A moment hierarchy for Mn₁₂Fe₁₂ as a ring of 6 linked cubanes

Sites 1, 4, 5, 8, 9, 12, 13, 16, 17, 20, 21, 24 are Mn²⁺ (s = 5/2); sites 2, 3, 6, 7, 10, 11, 14, 15, 18, 19, 22, 23 are Fe³⁺ (s = 5/2). H = Σ J Sᵢ·Sⱼ over 42 bonds (model values, cm⁻¹):
J = 10 on 2–3, 6–7, 10–11, 14–15, 18–19, 22–23
J = 4 on 1–2, 1–3, 1–4, 2–4, 3–4, 5–6, 5–7, 5–8, 6–8, 7–8, 9–10, 9–11, 9–12, 10–12, 11–12, 13–14, 13–15, 13–16, 14–16, 15–16, 17–18, 17–19, 17–20, 18–20, 19–20, 21–22, 21–23, 21–24, 22–24, 23–24
J = 2 on 1–24, 4–5, 8–9, 12–13, 16–17, 20–21
It has 4.7×10¹⁸ states and 768 site symmetries. Enclose its ground-state energy E₀.

Bounds are rounded outwards (lower ones down, upper ones up). Gaps and percentages come from the printed bounds.

Luttinger–Tisza. As a matrix, J + diag(μ) ⪰ 0 for μ = 6 on {1,4,5,8,9,12,13,16,17,20,21,24} and 10 on {2,3,6,7,10,11,14,15,18,19,22,23}. Then H + ½Σ μSᵢ² is a sum of squares, and E₀ ≥ −½Σ μ s(s+1) = −½(12×6×8.75 + 12×10×8.75) ≥ −840.00. With s² instead, unentangled states have ⟨H⟩ ≥ −600.00.

Or split H into solvable pieces and their symmetry images, and add up the minima. S(A) sums the spins on the sites A:
  2 S(1,2,3,4)² ≥ 0 [6 images]
  2 S₁·S₂₄ ≥ −2×(5/2)×(5/2 + 1) = −17.5; likewise S₄·S₅, S₈·S₉, S₁₂·S₁₃, S₁₆·S₁₇ and S₂₀·S₂₁
  6 S₂·S₃ ≥ −6×(5/2)×(5/2 + 1) = −52.5; likewise S₆·S₇, S₁₀·S₁₁, S₁₄·S₁₅, S₁₈·S₁₉ and S₂₂·S₂₃
Pairs in several pieces get their full J: 6 + 4 = 10 on 2–3 (and pairs equivalent by symmetry). Subtract the squares' s(s+1) terms, 48×8.75 = 420. So E₀ ≥ −6×17.5 − 6×52.5 − 420 = −840.

Matrix-product states of spin 0 keeping 10, 30, 100 and 300 multiplets (22 s) certify E₀ ≤ −781.84, −788.42, −788.98 and −788.99. From below, minimize ⟨H⟩ over moments that obey ⟨O†O⟩ ≥ 0 for O in a growing span of operators, and two commutator conditions that any ground state meets. Quadratics are Sᵢ·Sⱼ, Sᵢ×Sⱼ and the symmetric traceless tensors SᵢᵃSⱼᵇ (also with i = j). Gaps are relative to the best trial energy, −788.99:
  the identity and the 24 spins, which is Luttinger–Tisza with the best μ (19 moments, <0.1 s): E₀ ≥ −840.00, gap 6.5%
  + quadratics on the 42 bonds (191 moments, 0.1 s): E₀ ≥ −791.51, gap 0.32%
  + quadratics on 78 pairs within distance 2 (422 moments, 0.4 s): E₀ ≥ −790.58, gap 0.20%
  + quadratics on all 276 pairs (1238 moments, 6 s): E₀ ≥ −789.97, gap 0.12%
  + ⟨[H, Sᵢ·Sⱼ×Sₖ]⟩ = 0 (1238 moments, 5 s): E₀ ≥ −789.92, gap 0.12%
  + ⟨[O†, [H, O]]⟩ ≥ 0 (1238 moments, 14 s): E₀ ≥ −789.69, gap 0.089%
  + Sᵢ(Sⱼ·Sₖ) and Sᵢ·Sⱼ×Sₖ on connected sites (2474 moments, 24 s): E₀ ≥ −789.16, gap 0.022%
So −32.882 ≤ E₀/24 ≤ −32.874. Entanglement gains at least −600 + 788.99 = 188.99 cm⁻¹, and the enclosure's width, 0.17, is 0.090% of that.

The quadratics gain 50.03 in reaching −789.97. That bound falls to −792.41 (5% of the gain lost) without Sᵢ·Sⱼ, falls to −825.34 (71% of the gain lost) without Sᵢ×Sⱼ and barely changes without the tensors.

Uncertified mean ⟨Sᵢ·Sⱼ⟩ in the last relaxation (trial state in brackets), for 144 of the 276 pairs:
  distance 1: 0.00 (0.00) on 24 pairs like 1–2, −7.79 (−7.79) on 6 pairs like 1–4, −6.43 (−6.42) on 6 pairs like 1–24, −8.75 (−8.75) on 6 pairs like 2–3
  distance 2: 5.42 (5.43) on 12 pairs like 1–5, 0.00 (0.00) on 24 pairs like 1–22
  distance 3: 0.00 (0.00) on 24 pairs like 1–6
  distance 4: 4.58 (4.62) on 12 pairs like 1–9
  distance 5: 0.00 (0.00) on 24 pairs like 1–10
  distance 6: 4.36 (4.42) on 6 pairs like 1–13
The pieces' gap of 6.5% arises as the trial state's unrounded correlations give 2 S(1,2,3,4)² ≈ 3.8 against 0 and 2 S₁·S₂₄ ≈ −12.8 against −17.5. Any other piece is within 0.01 of its minimum.

With ⟨H⟩ at most the trial energy, quadratics and commutators certify that in any ground state ⟨Sᵢ·Sⱼ⟩, averaged over the 24 pairs like 1–2, is in [−0.02, 0.01], which leaves its sign open. Likewise S(S+1) ≤ 1.5, so the total spin is 0.